Effective mass along ∇x from the ground state's density, in an oblique lattice with plane group p2

In the infinite continuum, H = −∇² + (∇²√ρ)/√ρ has ground state √ρ, where

ρ = 1 − 0.2 C₁ − 0.25 C₂ − 0.15 C₃
C₁ = cos x
C₂ = cos y
C₃ = cos(x − y)

The coordinates are the phases of the reciprocal basis vectors, in which ∇² = ∂x² + 0.5∂x∂y + 2∂y². For small k along ∇x the lowest band is φ|k|². Bound φ = m/m*, which is also a mean-field condensate's superfluid fraction at this density.

Bounds are rounded outwards (lower ones down, upper ones up). Percentages come from the printed numbers.

For periodic u, the state √ρ exp(iκ(x + u)) has energy κ²J, where J = ⟨ρ|∇(x + u)|²⟩ is a mean over the cell. The best u is exact to order κ², so φ = min J. Subdivision and a term-by-term estimate prove 0.4 ≤ ρ ≤ 1.33, so φ ≥ 0.4. By Cauchy–Schwarz, any conserved current also gives a lower bound. A uniform one gives φ ≥ 1/⟨1/ρ⟩ ≥ 0.91. At fixed x, ρ averages to 1 − 0.2 cos x, so the best u(x) gives the harmonic mean of that, φ ≤ 0.980.

Any u has a residual r = ∇·ρ∇(x + u), and correcting it would lower J by exactly ⟨r (−∇·ρ∇)⁻¹ r⟩. Replacing ρ there by its extremes puts the minimum between J − R/0.4 and J − R/1.33, where R = ⟨r (−∇²)⁻¹ r⟩. These nine waves are needed, with −∇²f = tf:

wave | t | mean square
f₁ = sin x | 1 | 1/2
f₂ = sin y | 2 | 1/2
f₃ = sin(x − y) | 2.5 | 1/2
f₄ = sin(x + y) | 3.5 | 1/2
f₅ = sin 2x | 4 | 1/2
f₆ = sin(2x − y) | 5 | 1/2
f₇ = sin(x − 2y) | 8 | 1/2
f₈ = sin 2y | 8 | 1/2
f₉ = sin(2x − 2y) | 10 | 1/2

∇x·∇C₁ = −f₁, ∇x·∇C₂ = −0.25 f₂ and ∇x·∇C₃ = −0.75 f₃. So u = 0 has r = 0.2 f₁ + 0.0625 f₂ + 0.1125 f₃ and R = 0.2²×(1/2)/1 + 0.0625²×(1/2)/2 + 0.1125²×(1/2)/2.5 ≈ 0.02351, giving 0.941 ≤ φ ≤ 0.983. Next vary u in f₁, f₂ and f₃.

−∇·(C₁∇f₁) = f₅
−∇·(C₂∇f₁) = (3/8) f₃ + (5/8) f₄
−∇·(C₃∇f₁) = (1/8) f₂ + (7/8) f₆
−∇·(C₁∇f₂) = −(7/8) f₃ + (9/8) f₄
−∇·(C₂∇f₂) = 2 f₈
−∇·(C₃∇f₂) = (1/8) f₁ − (15/8) f₇
−∇·(C₁∇f₃) = −(7/8) f₂ + (13/8) f₆
−∇·(C₂∇f₃) = (3/8) f₁ + (17/8) f₇
−∇·(C₃∇f₃) = (5/2) f₉

With coefficients c₁, c₂ and c₃, J = 1 − 0.2 c₁ − 0.0625 c₂ − 0.1125 c₃ + 0.5 c₁² − 0.01875 c₁c₂ − 0.09375 c₁c₃ + c₂² + 0.175 c₂c₃ + 1.25 c₃². Near its minimum, u = 0.21 f₁ + 0.03 f₂ + 0.05 f₃ has J ≈ 0.97574 and
r = −0.00475 f₁ − 0.0023125 f₂ + 0.0019375 f₃ + 0.0395625 f₄ + 0.042 f₅ + 0.0438125 f₆ + 0.018125 f₇ + 0.015 f₈ + 0.01875 f₉.
Then R ≈ 0.000702 (its largest parts being 32% from f₄, 31% from f₅ and 27% from f₆), so 0.9739 ≤ φ ≤ 0.9753. The best u has the symmetry of ∇x·∇ρ, and all such waves up to a cutoff give:

symmetrized waves in u | J ≤ | φ ≥ | φ ≤ | width/(1 − φ) | time
3 with t ≤ 2.5 | 0.9758 | 0.9740 | 0.9753 | 5.2% | 9 ms
7 with t ≤ 7 | 0.97502 | 0.97475 | 0.97494 | 0.76% | 1 ms
16 with t ≤ 14 | 0.9748949 | 0.9748851 | 0.9748920 | 0.027% | 0.6 ms
37 with t ≤ 32 | 0.97489003 | 0.97488974 | 0.97488994 | 0.00080% | 0.8 ms

So 1.02575681 ≤ m*/m ≤ 1.02575703. Second order in ρ − 1 gives 1 − 0.02351, which is provably too high, by about 6.4% of 1 − φ. Along ∇y, φ lies in [0.9568, 0.9569], so that direction is heavier.

Changing the modulation gives:

ρ | second order | certified φ
1 − 0.1 C₁ − 0.125 C₂ − 0.075 C₃ | 0.9941 | [0.9939, 0.9940]
1 + 0.1 C₁ + 0.125 C₂ + 0.075 C₃ | 0.9941 | [0.9941, 0.9942]
1 − 0.25 C₂ − 0.15 C₃ | 0.9965 | [0.9964, 0.9965]
1 − 0.2 C₁ − 0.15 C₃ | 0.9775 | [0.9770, 0.9771]
1 − 0.2 C₁ − 0.25 C₂ | 0.9790 | [0.9785, 0.9786]